Torsional levels of 3-methoxypyridine

Let φ be the C(also bonded to H and N)–C–O–C dihedral angle of 3-methoxypyridine (SMILES COc1cccnc1). In cm⁻¹, on 2π-periodic functions,

H = −(d/dφ)F(d/dφ) + V, F = 1.18 + 0.09 cos 2φ,
V = 657 − 5 cos φ − 530 cos 2φ − 10 cos 3φ − 113 cos 4φ + cos 5φ.

V was fitted to MP2/def2-TZVP energies along a relaxed scan (rms error 20 cm⁻¹), and F to the inverse reduced moment of inertia; the rounded numbers define H. Let E₀ < E₁ < … be the levels whose states are even in φ. Bound the ground level E₀ and the spacings above it, and find what they prove about the shape of 3-methoxypyridine. All claims are about this model, not about experiment.

Bounds, including derived ones, the tabulated min U and any figure marked "at least", are rounded outwards (lower ones down, upper ones up). Percentages come from the printed numbers.

Between 0° and 180°, V peaks at 85° (1075.3). The well at 0° has V = 0.000 and V″ = 3998.00, so its harmonic quantum is √(2·1.27000·3998.00) = 100.772 and its harmonic ground level 50.386. The well at 180° has V = 28.000 and V″ = 3858.00, so its harmonic quantum is √(2·1.27000·3858.00) = 98.992 and its harmonic ground level 77.496.

For any S(φ), Barta's inequality with exp S gives E₀ ≥ min U, where U = V − (FS′)′ − FS′². A cosine series S makes U a polynomial in cos φ, whose minimum is checked by Sturm's theorem.

S = 11 cos φ gives U ≈ 588.3 + 7.5 cos φ − 464.1 cos 2φ − 8.5 cos 3φ − 110.3 cos 4φ + 1.0 cos 5φ, with the minima 14.0 at 0° and 14.0 at 180°.

S = 11.07 cos φ + 6.952 cos 2φ gives a U with the minima 49.254 at 6° and 49.257 at 180°.

S = 16.86682 cos φ + 6.989878 cos 2φ − 0.649962 cos 3φ gives a U with the minima 49.50038 at 0°, 49.50039 at 11° and 49.51678 at 180°.

cosines in S | best min U found | distance to the upper bound 49.502966, relative to the zero-point energy 49.5 | time
1 | 13.9 | 72% | 60 ms
2 | 49.25 | 0.51% | 100 ms
3 | 49.5003 | 0.0054% | 200 ms
4 | 49.502908 | 0.00012% | 300 ms

Excited levels need another argument. Keep cos mφ for m ≤ M. Within the omitted waves H ≥ 1.09m², and only the first 5 of them couple back, so a finite matrix bounds every level from below. That floor passes E₁ only from m ≈ √(76.59/1.09) = 8.4. The upper ends are Ritz values, and the results after this table use M = 36. Rows that would repeat the one above are left out.

M | E₀ | E₁ | time
6 | [−100, 88] | [−78, 118] | 9 ms
12 | [21, 52] | [49, 79] | 10 ms
18 | [49.451, 49.527] | [76.545, 76.615] | 20 ms
24 | [49.50290, 49.50303] | [76.593735, 76.593832] | 20 ms
30 | [49.502965, 49.502966] | [76.593785, 76.593786] | 30 ms

In this table Barta's bound with 4 cosines is passed at M = 30. The lowest harmonic level, 50.386, is too high by at least 0.88.

With E₁ in [76.593785, 76.593786], the spacing E₁ − E₀ is 27.090 to 27.091. The same truncation works in the other sector, where the bounds are subtracted before rounding. Among sin mφ, the lowest level is 97.561 to 97.562 above E₀. E₀ is about 1025.8 below the lowest peak, at 85°.

Which levels belong to the well at 180°? A Ritz vector's residual, over the certified distance to the neighbouring levels, bounds the error in any probability (Davis–Kahan), here by 5×10⁻⁶. The weights from 85° to 180°, with its symmetric images, are:

level | energy | weight
E₀ | [49.502965, 49.502966] | ≤ 0.001
E₁ | [76.593785, 76.593786] | ≥ 0.999

So E₁ is the first of these levels to lie mostly in that range, and it is below the well's rim, 1075.3. That conformer of 3-methoxypyridine is 27.090 to 27.091 cm⁻¹ above the ground level. Against the well at 0°, the minima alone would say 28.00, and the harmonic levels 27.11.

Gaps and ratios use the printed bounds unless stated. Intermediate decimals and uncertified values are each rounded from full precision.